The 4pσ level of NB¹¹⁺ at R = 0.6 bohr

An electron in ℝ³ has H = −½Δ − 7/r_A − 5/r_B in atomic units, with A and B fixed 0.6 apart. In ξ = (r_A+r_B)/0.6 and η = (r_B−r_A)/0.6, 4pσ has axial angular momentum m = 0, 2 nodes in ξ and one node in η. We enclose the 4pσ eigenvalue E.

Bounds are rounded outwards (lower ones down, upper ones up). Gaps and percentages come from the printed numbers, unless stated otherwise.

At R = 0 the level is the 4p state of charge 12, at −9/2. 3sσ and 4pσ never cross, so at large R they end at −49/18 (n = 3 on A) and −49/32 (n = 4 on A), 4pσ with parabolic numbers n₁ = 2, n₂ = 1.

With E = −(50/9)p², 2r_Ar_B(H−E) splits into
X = −∂(ξ²−1)∂ + p²(ξ²−1) − 7.2ξ on ξ > 1 and Y = −∂(1−η²)∂ + p²(1−η²) − 1.2η on |η| < 1.
Let α be X's third eigenvalue, and β Y's second. Both grow with p, and they cancel at the p of 4pσ. So any p and λ with α ≥ λ ≥ −β prove E ≥ −(50/9)p², and the reverse inequalities prove the reverse.

For a lower bound take p = 0.925 and λ = −2.45, and put ν = 7.2/2p = 144/37 and x = 1.85(ξ−1). Expand in Laguerre functions, f = e^(−x/2) Σ cₖLₖ(x). X is the diagonal 3.7(k+1/2) − ν(ν−1) − 7.2, plus D†D with D = x d/dx + x/2 − 107/37. D†D is a sum of squares that link neighbouring k. Dropping the squares that reach k ≥ 4 can only lower X + 2.45. It leaves a diagonal tail ≥ 0.645 and this form, exact in the proof and rounded here:
−14.15c₀² − 10.45c₁² − 6.755c₂² − 3.055c₃² + (2.892c₀ + c₁)² + (1.892c₁ + 2c₂)² + (0.8919c₂ + 3c₃)².
Gaussian elimination, here and below on the exact form, gives the pivots −5.79 (c₀), −4.43 (c₁), 1.27 (c₂), 0.313 (c₃). Each negative one counts an eigenvalue under λ, and with 2 negative pivots, α ≥ −2.45.

On series Σ (2l+1)uₗPₗ(η) of Legendre polynomials, Y − 2.45 has the form Σ [(2l+1)(l²+l−3.65)uₗ² + 1.2(l+1)(uₗ−uₗ₊₁)² + 0.855625(l+1)(l+2)(uₗ−uₗ₊₂)²/(2l+3)]. Dropping the squares that reach l ≥ 5 leaves a tail ≥ 26.35 and this symmetric 5×5 band matrix:
l | diagonal | to l+1 | to l+2 | pivot
0 | −1.880 | −1.2 | −0.5704 | −1.88
1 | −0.3233 | −2.4 | −1.027 | 0.443
2 | 19.79 | −3.6 | −1.467 | 10.6
3 | 67.88 | −4.8 | – | 59.0
4 | 153.4 | – | – | 153
With one negative pivot, β ≥ 2.45 and E ≥ −(50/9)(0.925)² ≥ −4.754.

For an upper bound keep every square, but set the coefficients with k ≥ 4 or l ≥ 5 to zero, which can only raise α and β. At p = 0.92, λ = −2.52 and ν = 90/23, X + 2.52 gives
−14.24c₀² − 10.56c₁² − 6.879c₂² − 3.199c₃² + (2.913c₀ + c₁)² + (1.913c₁ + 2c₂)² + (0.9130c₂ + 3c₃)² + (−0.08696c₃)²,
with pivots −5.75 (c₀), −4.42 (c₁), 1.26 (c₂), −0.129 (c₃), so α < −2.52. Y − 2.52 gives Σ [(2l+1)(l²+l−3.72)uₗ² + 1.2(l+1)(uₗ−uₗ₊₁)² + 0.8464(l+1)(l+2)(uₗ−uₗ₊₂)²/(2l+3)]:
l | diagonal | to l+1 | to l+2 | pivot
0 | −1.956 | −1.2 | −0.5643 | −1.96
1 | −0.5443 | −2.4 | −1.016 | 0.192
2 | 19.42 | −3.6 | −1.451 | −2.39
3 | 69.26 | −4.8 | – | 151
4 | 161.1 | – | – | 162
With 2 negative pivots, β < 2.52 and E < −4.702.

Keeping N Laguerre and L Legendre terms, and tuning p, gives these bounds on E. The spreads are the distances between the two bounds on α, and on β, at the true p.
N | L | α spread | β spread | lower | upper | gap/(−E) | time
0 | 0 | – | – | −8.25 | none | – | 6 ms
4 | 3 | 0.0009 | 0.3 | −4.85 | −4.71 | 3.0% | 6 ms
4 | 5 | 0.0009 | 0.0002 | −4.71459 | −4.71411 | 0.010% | 6 ms
5 | 7 | 6×10⁻⁵ | 2×10⁻⁸ | −4.714470 | −4.714445 | 0.00053% | 7 ms
6 | 7 | 6×10⁻⁶ | 2×10⁻⁸ | −4.7144655 | −4.7144626 | 6.2×10⁻⁵% | 6 ms
8 | 7 | 2×10⁻⁷ | 2×10⁻⁸ | −4.714464773 | −4.714464680 | 2.0×10⁻⁶% | 7 ms
The first row, with no squares, solves 10p + 3.6/p − 12.96/p² = 6.4. With long cuts but one whole group of squares omitted, the bound is −7.18 without D†D (52% too low), −5.34 without 1.2(1−η) (13% too low) and −4.89 without p²(1−η²) (3.7% too low).

Uncertified, the eigenfunctions of X and Y for 4pσ have ⟨ξ⟩ = 2.893, ⟨ξ²⟩ = 13.54, ⟨η⟩ = −0.245 and ⟨η²⟩ = 0.554. So ⟨1/r_A⟩ = (10/3)(2.893 − 0.245)/(13.54 − 0.554) = 0.680, ⟨1/r_B⟩ = (10/3)(2.893 + 0.245)/(13.54 − 0.554) = 0.805. Their unrounded values give ⟨−½Δ⟩ = 4.07 and, by the virial theorem, dE/dR = 1.1.

Stretching NB¹¹⁺ in 4pσ, cuts that reach a gap of 0.01% before rounding give:
R | p | N | L | E
0.3 | 0.47 | 7 | 4 | [−4.9055, −4.9051]
0.6 | 0.92 | 4 | 5 | [−4.7146, −4.7141]
1 | 1.5 | 4 | 6 | [−4.2702, −4.2698]
1.5 | 2.1 | 5 | 6 | [−3.7954, −3.7952]
2.5 | 3.1 | 5 | 7 | [−3.1488, −3.1485]
5 | 5.5 | 5 | 8 | [−2.4353, −2.4351]
At R = 0.3 the level is below both its limits, so neither −9/2 nor −49/32 bounds it from below.